How low can the lattice energy of rigid-ion BeY₂O₄ be, over all crystal structures?

Ions are modelled as classical hard spheres with central point charges: Be²⁺ of radius 0.35 Å, Y³⁺ of radius 0.9 Å and O²⁻ of radius 1.4 Å. Two ions that don't overlap have the energy Z_i Z_j/r, with r in Å, so the unit is e²/(4πε₀ Å), about 14.4 eV. The radii only define a model, which needn't reproduce a real compound. Bound E₀, the infimum of the Ewald energy per formula unit over all periodic arrangements with the composition BeY₂O₄, at any density and with any cell.

Bounds are rounded outwards (lower ones down, upper ones up), and the separate crystals' energies up. Gaps come from the printed bounds, as does the final percentage saved, which is rounded up.

Onsager spreads each charge over its ion's surface. By Newton's theorem no pair energy changes, and the total with the self-energies Z²/(2R) is a nonnegative field energy. So E₀ ≥ −(4/0.35 + 18/0.9 + 16/1.4)/2 ≈ −(11.4286 + 20 + 11.4286)/2 ≥ −21.43. Shells of like sign may overlap, since that only lowers their repulsion. So the cations' shells can grow by δ if the anions' shrink by δ. The best δ solves 4/(0.35 + δ)² + 18/(0.9 + δ)² = 16/(1.4 − δ)², and δ = 0.43 gives E₀ ≥ −(4/0.78 + 18/1.33 + 16/0.97)/2 ≈ −(5.1282 + 13.5338 + 16.4948)/2 ≥ −17.58.

The contact distances are Be–Be 0.7, Be–Y 1.25, Be–O 1.75, Y–Y 1.8, Y–O 2.3, O–O 2.8, and the radius ratios are 0.25 and 0.64. Each structure type (or its antitype) below has its free parameters tuned within a range and is shrunk until ions touch. Only the nearest shells are listed.
type | O around Be | O around Y | touching, to 0.5% | volume (Å³) | E, at most
spinel | 4 at 1.76, 12 at 3.64 | 6 at 2.30, 6 at 3.78 | Y–O | 86.1 | −14.128
K₂NiF₄ (c/a = 2.85) | 6 at 1.98, 16 at 4.43 | 1 at 2.30, 4 at 2.40 | Y–O, O–O | 88.5 | −13.773
The first is Fd-3m (origin choice 1) with a = 8.833, Be at (0, 0, 0), Y at (5/8, 5/8, 5/8), O at (0.365, 0.365, 0.365). Separate crystals, BeO (wurtzite type, −3.7539) + Y₂O₃ (corundum type, −10.8812), give −14.635, which is lower.
The spinel type lies 3.452 above the better smearing bound. No shells overlap in it, so all of that is field energy.

More generally, replace each pair energy by a smooth h_ij(r) that is no larger beyond contact. If the matrix of Fourier transforms ĥ_ij(k) is positive semidefinite, the sum of h over all pairs and self-pairs is a sum of squares over k, so E₀ ≥ −[h_BeBe(0) + 2h_YY(0) + 4h_OO(0)]/2. A semidefinite program takes h_ij as a Gaussian-smoothed pair energy plus a polynomial in r² times a Gaussian, and interval arithmetic verifies it. Its dual is the relaxed optimum, a set of neighbour shells (uncertified, and counted only above 0.02 neighbours) that no crystal need have. Gaps are relative to the best lattice energy found.
method | O touching Be | O touching Y | h_BeBe(0), h_YY(0), h_OO(0) | lower bound | gap | seconds (per Gaussian width)
ionic radii | – | – | 11.429, 10.000, 2.857 | −21.43 | 46% | –
shifted radii | – | – | 5.128, 6.767, 4.124 | −17.58 | 20% | –
degree 3 | 7.26 | 8.23 | 3.915, 5.701, 4.107 | −15.88 | 8.5% | 1.9
degree 7 | 6.12 | 7.6 | 3.6855, 5.4673, 4.0484 | −15.407 | 5.3% | 2.2
degree 15 | 6.15 | 7.44 | 3.67474, 5.45345, 4.04010 | −15.372 | 5.0% | 5.8
degree 23 | 6.15 | 7.44 | 3.6739, 5.4527, 4.0402 | −15.371 | 5.0% | 9.7
So −15.371 ≤ E₀ ≤ −14.635.

nearest shells | relaxed optimum | spinel type
Be around Be | 5.97 at 2.42, 4.35 at 3.21 | 4 at 3.82, 12 at 6.25
Y around Be | 5.77 at 2.96, 23.5 at 4.93 | 12 at 3.66, 16 at 5.74
O around Be | 6.15 at 1.75, 12 at 3.21 | 4 at 1.76, 12 at 3.64
Y around Y | 10.1 at 3.52, 0.78 at 4.60 | 6 at 3.12, 12 at 5.41
O around Y | 7.44 at 2.30, 8.32 at 3.84 | 6 at 2.30, 6 at 3.78
O around O | 11.6 at 2.80, 15.6 at 4.37 | 3 at 2.87, 6 at 3.13
Without the hard cores between like charges, the bound falls to −15.75, and the optimum has O–O pairs at 2.53.

So forming BeY₂O₄ from the separate crystals above can save at most 5.1% of their lattice energy.